Closed-form bounds for a C₂₂H₁₆ hydrocarbon with four hexagons in the Hubbard model

The molecule is C₂₂H₁₆, with the SMILES c1ccc(-c2cc(-c3ccccc3)c3ccccc3c2)cc1. Its 22 carbons, numbered in that order, have one π orbital each, and the 25 bonds are 1–2–…–13, 14–15–…–20, 21–22, 1–22, 4–21, 5–20, 7–14, 8–13 and 14–19. The Hamiltonian is H = −t Σ hᵢⱼ + U Σ nᵢ↑nᵢ↓, where hᵢⱼ = Σσ (c†ᵢσ cⱼσ + h.c.) hops along a bond. Here t = 1 and U = 8, so energies are in units of t.

We bracket E₀, the lowest energy of this finite lattice model with 22 π electrons, from the bond graph and its spectrum. Working figures are rounded, while bounds come from interval arithmetic.

Bounds are rounded outwards (lower ones down, upper ones up), and working figures to the nearest. Gaps and percentages come from the printed bounds, and a percentage after “at least” is rounded down.

The graph is bipartite, with the 11 atoms 1, 3, 5, 7, 9, 11, 13, 15, 17, 19 and 21 on one sublattice and 11 on the other, so by Lieb's theorem the ground state has spin 0. Its adjacency matrix A has no zero eigenvalues, and the eigenvalues are ±x, where y = x² solves y¹¹ − 25y¹⁰ + 266y⁹ − … − 144 = 0. So x = 2.46188, 2.14638, 2.04183, 1.66363, 1.46725, 1.18097, 1 (three times), 0.77444 and 0.49820. Dropping the repulsion gives E₀ ≥ −2Σx ≥ −30.470.

At half filling the repulsion equals 4Σ(nᵢ − 1)². Give each atom all of its repulsion and half of each hop. Its d neighbours act as one orbital with hopping √d/2, so that star's lowest energy is 2 − √(4 + d). With 16 of degree 2 and six of degree 3, E₀ ≥ −16×0.4495 − 6×0.6458 = −11.0668.

Langer and Mattis's bound splits H − 44 by spin, into two copies of Tσ + 2Σsᵢ(nᵢσ − ½), where Tσ is one spin's hopping and sᵢ = 2nᵢ,−σ − 1 = ±1 is conserved. With s the diagonal matrix of those signs, each is at least −½tr√(A² + 4 − 2(As + sA)). Changing sign on one sublattice reverses only the last term, so by concavity it can be dropped:
E₀ ≥ 44 − tr√(A² + 4) ≈ 44 − 2(3.17188 + 2.93376 + 2.85816 + 2.60147 + 2.48049 + 2.32265 + 3×2.23607 + 2.14470 + 2.06112) = −10.56488, and the certified bound is E₀ ≥ −10.565.

Counting closed walks avoids the eigenvalues. From tr A² = 50, Jensen's inequality gives E₀ ≥ 44 − 22√(25/11 + 4) ≥ −11.100. The graph has 25 bonds, 34 two-bond paths, 47 three-bond paths, six three-armed stars and four 6-cycles, so tr A⁴ = 2×25 + 4×34 = 186 and tr A⁶ = 2×25 + 12×34 + 6×47 + 12×6 + 12×4 = 860. The Gauss rule with these moments of y = x² has nodes at the roots of 398y² − 2405y + 2101, 1.0593 and 4.9834, with weights 15.1971 and 6.8029. It can only overestimate √(y + 4), whose fourth derivative is negative, so E₀ ≥ −10.573, which recovers 99% of the 0.535 that Jensen lost.

For upper bounds, let the two spins fill the negative levels of −A with opposite staggered potentials ±Δ. At Δ = 3.7, with ω = √(x² + Δ²), each eigenvalue ±x contributes −x²/ω to the hopping energy and Δ/ω to the total staggered moment.

x | eigenvalues | ω | x²/ω | Δ/ω
2.46188 | 2 | 4.44419 | 1.36377 | 0.83255
2.14638 | 2 | 4.27749 | 1.07702 | 0.86499
2.04183 | 2 | 4.22600 | 0.98653 | 0.87553
1.66363 | 2 | 4.05680 | 0.68223 | 0.91205
1.46725 | 2 | 3.98030 | 0.54087 | 0.92958
1.18097 | 2 | 3.88390 | 0.35910 | 0.95265
1.00000 | 6 | 3.83275 | 0.26091 | 0.96536
0.77444 | 2 | 3.78018 | 0.15866 | 0.97879
0.49820 | 2 | 3.73339 | 0.06648 | 0.99106

The hopping energy is −12.03478, and the moment per atom is m = 0.930298. Each atom's double occupancy is (1 − mᵢ²)/4, and uneven moments only lower the total, so this spin-density wave's repulsion is at most 44(1 − m²) ≈ 5.92001, and E₀ ≤ −6.114. A self-consistent unrestricted determinant reaches −6.121, with |n↑ − n↓| = 0.94 (1, 2, 3, 6, 9, 10, 11, 12, 13, 15, 16, 17, 18, 20, 21, 22) and 0.91 (4, 5, 7, 8, 14, 19) on the atoms in brackets.

A product of singlets puts the six-electron ground state on the hexagons {1, 2, 3, 4, 21, 22}, {5, 6, 7, 14, 19, 20} and {8, 9, 10, 11, 12, 13} (at most −2.0481 each) and the two-electron one on 15–16 and 17–18 (4 − √20 = −0.4721 each). The other five bonds average to zero, so E₀ ≤ −7.088.

With the product of singlets, −10.565 ≤ E₀ ≤ −7.088, a gap of 49% of that state's binding energy from separate atoms. A matrix-product state of bond dimension 200 reaches −8.008, so at least 26% of that gap is on the upper side. The ground state is also a trial state at any other U′, with energy E₀ + (U′ − 8)D, where D = Σ⟨nᵢ↑nᵢ↓⟩. Langer and Mattis's bound is −16.376 at U′ = 4 and −5.326 at U′ = 18, so (−5.326 + 8.008)/10 ≤ D ≤ (−8.008 + 16.376)/4. The mean double occupancy D/22 therefore lies between 0.012 and 0.096.